Single positivity conditions for spinless fermions on a strip of three triangles

The c are fermion operators, and n = c†c. There are N particles. Enclose the lowest eigenvalue E₀ of
  H = 6n₁n₂ + 3n₁n₃ + 3n₂n₃ + 3n₂n₄ + 3n₃n₄ + 3n₃n₅ + 6n₄n₅ − (c†₁c₂ + c†₁c₃ + c†₂c₃ − c†₂c₄ + c†₃c₄ + c†₃c₅ + c†₄c₅ + h.c.); N = 3

Bounds are rounded outwards (lower ones down, upper ones up). Percentages come from the rounded numbers as printed.

H is unchanged by complex conjugation and the site permutation (1 5)(2 4). Average the ground state over the group that these generate, and write ≃ between operators that then have equal means. Then H ≃ −4c†₁c₂ − 4c†₁c₃ − 4c†₂c₃ + 2c†₂c₄ + 12n₁n₂ + 6n₁n₃ + 6n₂n₃ + 3n₂n₄. The aim is to write this as a constant plus positive multiples of operators P with ⟨P⟩ ≥ 0. Below, |A|² is A†A. The standard conditions D, Q and G are A†A for A made of cc, c†c† and c†c, while T1 and T2 are A†A + AA† for ccc and c†cc.

With inequalities on single sites and bonds, the operators are
  P₁ = Σn − 3 ≃ −3 + 2n₁ + 2n₂ + n₃ (mean 0)
  P₂ = (1 − n₁)(1 − n₂) = 1 − n₁ − n₂ + n₁n₂ (Q)
  P₃ = |n₁(1 − n₂) − c†₁c₂|² = n₁ + n₂ − 2n₁n₂ − (c†₁c₂ + h.c.) ≃ n₁ + n₂ − 2c†₁c₂ − 2n₁n₂
  P₄ = (1 − n₁)(1 − n₃) = 1 − n₁ − n₃ + n₁n₃ (Q)
  P₅ = |n₁(1 − n₃) − c†₁c₃|² = n₁ + n₃ − 2n₁n₃ − (c†₁c₃ + h.c.) ≃ n₁ + n₃ − 2c†₁c₃ − 2n₁n₃
  P₆ = n₂n₃ (D)
  P₇ = (1 − n₂)(1 − n₃) = 1 − n₂ − n₃ + n₂n₃ (Q)
  P₈ = |n₂(1 − n₃) − c†₂c₃|² = n₂ + n₃ − 2n₂n₃ − (c†₂c₃ + h.c.) ≃ n₂ + n₃ − 2c†₂c₃ − 2n₂n₃
  P₉ = n₂n₄ (D)
  P₁₀ = (1 − n₂)(1 − n₄) = 1 − n₂ − n₄ + n₂n₄ ≃ 1 − 2n₂ + n₂n₄ (Q)
  P₁₁ = |n₂(1 − n₄) + c†₂c₄|² = n₂ + n₄ − 2n₂n₄ + (c†₂c₄ + h.c.) ≃ 2n₂ + 2c†₂c₄ − 2n₂n₄
Then 2H ≃ 22P₁ + 32P₂ + 4P₃ + 20P₄ + 4P₅ + 10P₆ + 10P₇ + 4P₈ + 3P₉ + 7P₁₀ + 2P₁₁ − 3, so E₀ ≥ −3/2 = −1.5.

Allowing triangles too, the new operators are
  P₁₂ = |c†₁ + c†₂ + c†₃|² = 3 − n₁ − n₂ − n₃ − (c†₁c₂ + c†₁c₃ + c†₂c₃ + h.c.) ≃ 3 − n₁ − n₂ − n₃ − 2c†₁c₂ − 2c†₁c₃ − 2c†₂c₃
  P₁₃ = |2c†₁ + c†₂ + c†₃|² = 6 − 4n₁ − n₂ − n₃ − (2c†₁c₂ + 2c†₁c₃ + c†₂c₃ + h.c.) ≃ 6 − 4n₁ − n₂ − n₃ − 4c†₁c₂ − 4c†₁c₃ − 2c†₂c₃
  P₁₄ = n₁n₂n₃ + (1 − n₁)(1 − n₂)(1 − n₃) = 1 − n₁ − n₂ − n₃ + n₁n₂ + n₁n₃ + n₂n₃ (T1)
  P₁₅ = |2c₂ − c₃ + 2c₄|² = 4n₂ + n₃ + 4n₄ − (2c†₂c₃ − 4c†₂c₄ + 2c†₃c₄ + h.c.) ≃ 8n₂ + n₃ − 8c†₂c₃ + 8c†₂c₄
Then 9H ≃ 67P₁ + 54P₂ + 22P₉ + 15P₁₀ + 5P₁₁ + 10P₁₂ + 4P₁₃ + 54P₁₄ + P₁₅ + 24, so E₀ ≥ 8/3 ≥ 2.6666.

Allowing sums of pairs on triangles too, the new operators are
  P₁₆ = n₂n₃n₄ + (1 − n₂)(1 − n₃)(1 − n₄) = 1 − n₂ − n₃ − n₄ + n₂n₃ + n₂n₄ + n₃n₄ ≃ 1 − 2n₂ − n₃ + 2n₂n₃ + n₂n₄ (T1)
  P₁₇ = |c₂c₁ − c₃c₁ + c₃c₂|² = n₁n₂ + n₁n₃ + n₂n₃ − (n₁c†₂c₃ + n₂c†₁c₃ + n₃c†₁c₂ + h.c.) ≃ n₁n₂ + n₁n₃ + n₂n₃ − 2n₁c†₂c₃ − 2n₂c†₁c₃ − 2n₃c†₁c₂ (D)
  P₁₈ = |2c†₁c†₂ + c†₁c†₃ − c†₂c†₃|² = 6 − 5n₁ − 5n₂ − 2n₃ + 4n₁n₂ + n₁n₃ + n₂n₃ + (c†₁c₂ − 2c†₁c₃ − 2c†₂c₃ + 2n₁c†₂c₃ + 2n₂c†₁c₃ − n₃c†₁c₂ + h.c.) ≃ 6 − 5n₁ − 5n₂ − 2n₃ + 2c†₁c₂ − 4c†₁c₃ − 4c†₂c₃ + 4n₁n₂ + n₁n₃ + n₂n₃ + 4n₁c†₂c₃ + 4n₂c†₁c₃ − 2n₃c†₁c₂ (Q)
  P₁₉ = |2c†₁c†₂ − c†₁c†₃ − c†₂c†₃|² = 6 − 5n₁ − 5n₂ − 2n₃ + 4n₁n₂ + n₁n₃ + n₂n₃ − (c†₁c₂ + 2c†₁c₃ − 2c†₂c₃ + 2n₁c†₂c₃ − 2n₂c†₁c₃ − n₃c†₁c₂ + h.c.) ≃ 6 − 5n₁ − 5n₂ − 2n₃ − 2c†₁c₂ − 4c†₁c₃ + 4c†₂c₃ + 4n₁n₂ + n₁n₃ + n₂n₃ − 4n₁c†₂c₃ + 4n₂c†₁c₃ + 2n₃c†₁c₂ (Q)
  P₂₀ = |2c†₁c†₂ + 2c†₁c†₃ + c†₂c†₃|² = 9 − 8n₁ − 5n₂ − 5n₃ + 4n₁n₂ + 4n₁n₃ + n₂n₃ − (2c†₁c₂ − 2c†₁c₃ + 4c†₂c₃ − 4n₁c†₂c₃ + 2n₂c†₁c₃ − 2n₃c†₁c₂ + h.c.) ≃ 9 − 8n₁ − 5n₂ − 5n₃ − 4c†₁c₂ + 4c†₁c₃ − 8c†₂c₃ + 4n₁n₂ + 4n₁n₃ + n₂n₃ + 8n₁c†₂c₃ − 4n₂c†₁c₃ + 4n₃c†₁c₂ (Q)
  P₂₁ = |c₃c₂ + 2c₄c₂ − 2c₄c₃|² = n₂n₃ + 4n₂n₄ + 4n₃n₄ + (2n₂c†₃c₄ + 2n₃c†₂c₄ − 4n₄c†₂c₃ + h.c.) ≃ 5n₂n₃ + 4n₂n₄ − 4n₂c†₃c₄ + 4n₃c†₂c₄ (D)
  P₂₂ = |2c†₂c†₃ + c†₂c†₄ + 2c†₃c†₄|² = 9 − 5n₂ − 8n₃ − 5n₄ + 4n₂n₃ + n₂n₄ + 4n₃n₄ − (2c†₂c₃ − 4c†₂c₄ + 2c†₃c₄ − 2n₂c†₃c₄ + 4n₃c†₂c₄ − 2n₄c†₂c₃ + h.c.) ≃ 9 − 10n₂ − 8n₃ − 8c†₂c₃ + 8c†₂c₄ + 8n₂n₃ + n₂n₄ + 8n₂c†₃c₄ − 8n₃c†₂c₄ (Q)
Then 48H ≃ 359P₁ + 78P₂ + 119P₉ + 60P₁₀ + 40P₁₁ + 8P₁₃ + 18P₁₄ + 27P₁₆ + 80P₁₇ + 25P₁₈ + 45P₁₉ + 30P₂₀ + 4P₂₁ + 2P₂₂ + 138, so E₀ ≥ 23/8 = 2.875.

For an upper bound, take the state (unnormalized; a ket lists its sites' occupations, and its own creation operators stand in the order of those sites):
  2|11100⟩ + 3|11010⟩ + 7|11001⟩ + 5|10110⟩ − 7|10011⟩ − 5|01101⟩ − 3|01011⟩ − 2|00111⟩ on sites 1, 2, 3, 4 and 5, with ⟨c†₁c₂⟩ = ⟨c†₂c₃⟩ = ⟨c†₃c₄⟩ = ⟨c†₄c₅⟩ = 7/58, ⟨c†₁c₃⟩ = ⟨c†₃c₅⟩ = 49/174, ⟨c†₂c₄⟩ = −23/58, ⟨n₁n₂⟩ = ⟨n₄n₅⟩ = 31/87, ⟨n₁n₃⟩ = ⟨n₂n₃⟩ = ⟨n₃n₄⟩ = ⟨n₃n₅⟩ = 1/6, ⟨n₂n₄⟩ = 3/29
This gives −8·(7/58) − 4·(49/174) + 2·(−23/58) = −251/87 from the hopping and 12·(31/87) + 12·(1/6) + 3·(3/29) = 191/29 from the interaction. So ⟨H⟩ = 322/87 ≤ 3.7012.

Hence 2.875 ≤ E₀ ≤ 3.7012, a gap of 29% of the energy that the trial state gains by hopping (2.885). Numerically (uncertified) E₀ ≈ 3.6871, so the lower bound has 98% of the slack.